Weighted clusters for the spin-1/2 J–Q model on the deltoidal trihexagonal lattice, J = (1, 0.6), Q = 2

Spins 1/2 sit on the infinite deltoidal trihexagonal lattice (the dual of the tiling 3.4.6.4). Its 2D cell has six sites (A, B1 to B3, C1, C2), and B1(−1,1) is B1 shifted by (−1,1) cells. Each cell's twelve bonds form two symmetry classes:
class 1, J₁ = 1: A–B1, A–B1(−1,1), A–B2, A–B2(−1,0), A–B3, A–B3(0,1) (making a connected net)
class 2, J₂ = 0.6: B1–C1, B1–C2, B2–C1(0,1), B2–C2, B3–C1, B3–C2(−1,0) (making a connected net)
H = Σ J Sᵢ·Sⱼ − Q Σ R counts each bond once, with Q = 2 and ħ = 1. Each cell has a term R on the rings A–B1(−1,1)–C1(−1,1)–B2(−1,0), A–B1(−1,1)–C2(−1,1)–B3(0,1), A–B1–C1–B3, A–B1–C2–B2, A–B2(−1,0)–C2(−1,0)–B3 and A–B2–C1(0,1)–B3(0,1). On a ring 1–2–3–4, R = Π₁₂Π₃₄ + Π₁₄Π₂₃, with the singlet projector Πᵢⱼ = 1/4 − Sᵢ·Sⱼ. Bound the ground-state energy per site, e.

Bounds are rounded outwards (lower ones down, upper ones up). Unless stated otherwise, gaps and percentages come from the printed numbers.

Let c₁, c₂ be the means of ⟨S·S⟩ over each class and r that of ⟨R⟩ over the rings. Then e = c₁ + 0.6 c₂ − 2r. One bond has S·S = −3/4, 1/4 at total spin 0, 1, with levels −0.75, 0.25 in class 1; −0.45, 0.15 in class 2. R lies between 0 and 3/2. Term by term, e ≥ −0.75 − 0.45 − 3 = −4.2000.

Any state bounds e from above. These repeat a unit along the given cell vectors, perhaps with commuting or disjoint gates on top, so that interval arithmetic can evaluate them on the infinite lattice.
optimized unit | repeated by | e ≤
six unentangled spins | (1,0) (0,1) | −1.4 + 10⁻⁶
one 14-site and one 10-site cluster | (2,−2) (1,1) | −1.8701
one 14-site and one 10-site cluster joined by five 4-site and one 3-site gate | (2,−2) (1,1) | −1.9727

For Anderson's cluster bound, spread one cell's total couplings, 6 for c₁, 3.6 for c₂ and −12 for r, over the matching terms in a cluster, to make an operator W. Averaged over its symmetry copies, ⟨W⟩ = 6e in the ground state, so e ≥ λ/6 for its lowest eigenvalue λ. The weights can be tuned, and other terms added with weights that cancel over equivalent places, since neither changes that average. These are six of 44 clusters tried with tuned weights, each the best trade-off of bound and simplicity in its size range, except V, picked as a weaker contrast:
I, A with three of its six neighbours and two further sites: A, B1(−1,1), B2(−1,0), B3(0,1), C1(−1,1), C2(−1,1)
II, B1 with its four neighbours and three further sites: B1, A, A(1,−1), C1, C2, B2(0,−1), B3(1,0), B1(−1,1)
III, C1 with its three neighbours and seven further sites: C1, B1, B3, B2(0,−1), A(0,−1), A, A(1,−1), C2(−1,0), C2(0,−1), B1(−1,0), B1(0,−1)
IV, B1 with its four neighbours and eight further sites: B1, A, A(1,−1), C1, C2, B2(0,−1), B3(1,0), B1(−1,1), B2, B3, B2(−1,0), B3(0,1), B1(1,−1)
V, A with its six neighbours and six further sites: A, B1, B2, B3, B2(−1,0), B3(0,1), B1(−1,1), C1, C2, C1(0,1), C2(−1,0), C1(−1,1), C2(−1,1)
VI, B1 with its four neighbours and ten further sites: B1, C1, C2, A, A(1,−1), B1(1,−1), B1(−1,1), B2, B3, B2(0,−1), B3(1,0), B2(−1,0), B3(0,1), B2(1,−1), B3(1,−1)

The table has certified lower bounds on e, with the number of free weights in brackets. The gap is from a row's best bound to the best trial state's energy, relative to 1.7227, that state's depth below the infinite-temperature energy −0.25.
cluster | sites | bonds by class | equal weights | tuned weights | added pair terms | added four-site terms | gap | seconds
I | 6 | 3+4 | −3.3283 | −2.8305 (2) | none free | −2.8289 (3) | 50% | 0.1
II | 8 | 5+4 | −3.3345 | −2.4572 (4) | −2.4508 (5) | −2.4436 (9) | 27% | 0.3
III | 11 | 8+7 | −2.6311 | −2.3553 (8) | −2.3363 (18) | −2.2980 (158) | 19% | 20
IV | 13 | 10+6 | −2.5156 | −2.2894 (9) | −2.2007 (30) | not run | 13% | 3
V | 13 | 6+12 | −2.3104 | none free | none free | none free | 20% | 0.2
VI | 15 | 12+6 | −2.4857 | −2.2717 (4) | −2.1794 (15) | not run | 12% | 11
On VI, tuned weights close 42% of the gap from −2.4857 and added pair terms 18%.

Number the sites of VI from 1 to 15. Each row's terms share its weight evenly.
for | terms | equal weight | mean in a ground state of that W | tuned weight
c₁ | 1–4, 1–5 | 1 | −0.330 | 3.4
c₁ | 4–7, 5–6 | 1 | −0.122 | 2.8
c₁ | 4–8, 4–9, 5–10, 5–11 | 2 | −0.402 | −5.9
c₁ | 4–12, 4–13, 5–14, 5–15 | 2 | −0.122 | 5.7
c₂ | 1–2, 1–3 | 1.2 | −0.328 | 7.3
c₂ | 2–9, 2–10, 3–8, 3–11 | 2.4 | −0.412 | −3.7
r | 4–1–2–9, 4–1–3–8, 5–1–2–10, 5–1–3–11 | −12 | 1.003 | −12
Equal weights let c₁ be −0.402 on 4–8 but −0.122 on the equivalent 4–12. Tuning gives these two terms the weights −1.5 and 1.4, and both means become −0.300 in a mixture of the tuned W's lowest states. For total Sᶻ = 3/2, 5/2, 7/2, 9/2, 11/2, W's lowest levels are −13.6301, −13.6301, −13.6301, −11.9622, −8.2474, and no other sector goes below the least of them. With these rounded weights, interval Cholesky factorization proves W ≥ −13.6301, so e ≥ −2.2717.

That optimum still tells apart operators that the lattice makes equivalent. Added terms equalize the sets (a), (b) and (c) in turn, each the best of up to four tried, using seven of the eleven further free weights.
set | added terms | mean just before its turn | weight
(a) | S·S on 1–12, 1–13, 1–14, 1–15 | 0.119 | −3.04
(a) | S·S on 6–10, 6–11, 7–8, 7–9 | 0.219 | 1.68
(a) | S·S on 8–9, 10–11 | 0.200 | 0.54
(a) | S·S on 12–13, 14–15 | 0.250 | 0.82
(b) | S·S on 1–6, 1–7 | 0.106 | −1.58
(b) | S·S on 8–12, 9–13, 10–14, 11–15 | 0.190 | 1.58
(c) | S·S on 1–8, 1–9, 1–10, 1–11 | 0.159 | −4.22
(c) | S·S on 6–14, 6–15, 7–12, 7–13 | 0.202 | 1.67
(c) | S·S on 8–11, 9–10 | 0.201 | 0.97
(c) | S·S on 8–13, 9–12, 10–15, 11–14 | 0.199 | 1.58
The seven earlier weights are now 0.29, 3.48, −4.59, 6.82, 6.47, −2.87, −12. With this rounding, W ≥ −13.0881, so e ≥ −2.1814, a gain of 0.0903. With unrounded weights, the three steps bring 70%, 8% and 22% of the gain. The table's −2.1794 comes from a separate certificate, with all 15 free weights tuned to seven decimals.

The best lower bound is the table's entry for VI with added pair terms, whose certificate isn't printed. So −2.1794 ≤ e ≤ −1.9727, which is 0.5727 to 0.7794 below the unentangled state's −1.4. Diagonalizing 18 sites with periods (1,1) (1,−2) gives an uncertified −2.1528.
uncertified mean | optimum of cluster VI | best trial state | difference × coefficient in e
c₁ | −0.2783 | −0.2758 | 0.0025
c₂ | −0.3710 | −0.3575 | 0.0081
r | 0.8392 | 0.7412 | 0.1960
The last column adds up to 0.2066, which differs from cluster VI's gap of 0.2067 owing to rounding.

Retuning cluster IV, without added terms, at other values of Q gives these bounds, beside its uncertified means:
Q | e ≥ | c₁ | c₂ | r
0.5 | −0.9764 | −0.31 | −0.39 | 0.86
1 | −1.4113 | −0.31 | −0.38 | 0.87
1.5 | −1.8496 | −0.31 | −0.38 | 0.88
2.5 | −2.7300 | −0.30 | −0.37 | 0.88
3 | −3.1710 | −0.30 | −0.37 | 0.88
4 | −4.0537 | −0.30 | −0.37 | 0.88
Used as a trial state at another Q, the original ground state has energy e + (−r)(Q − 2), which can't be below that row's bound. Since e ≤ −1.9727, Q = 4 gives r ≤ (−4.0537 + 1.9727)/(−2) ≤ 1.041 and Q = 0.5 gives r ≥ (−0.9764 + 1.9727)/1.5 ≥ 0.664.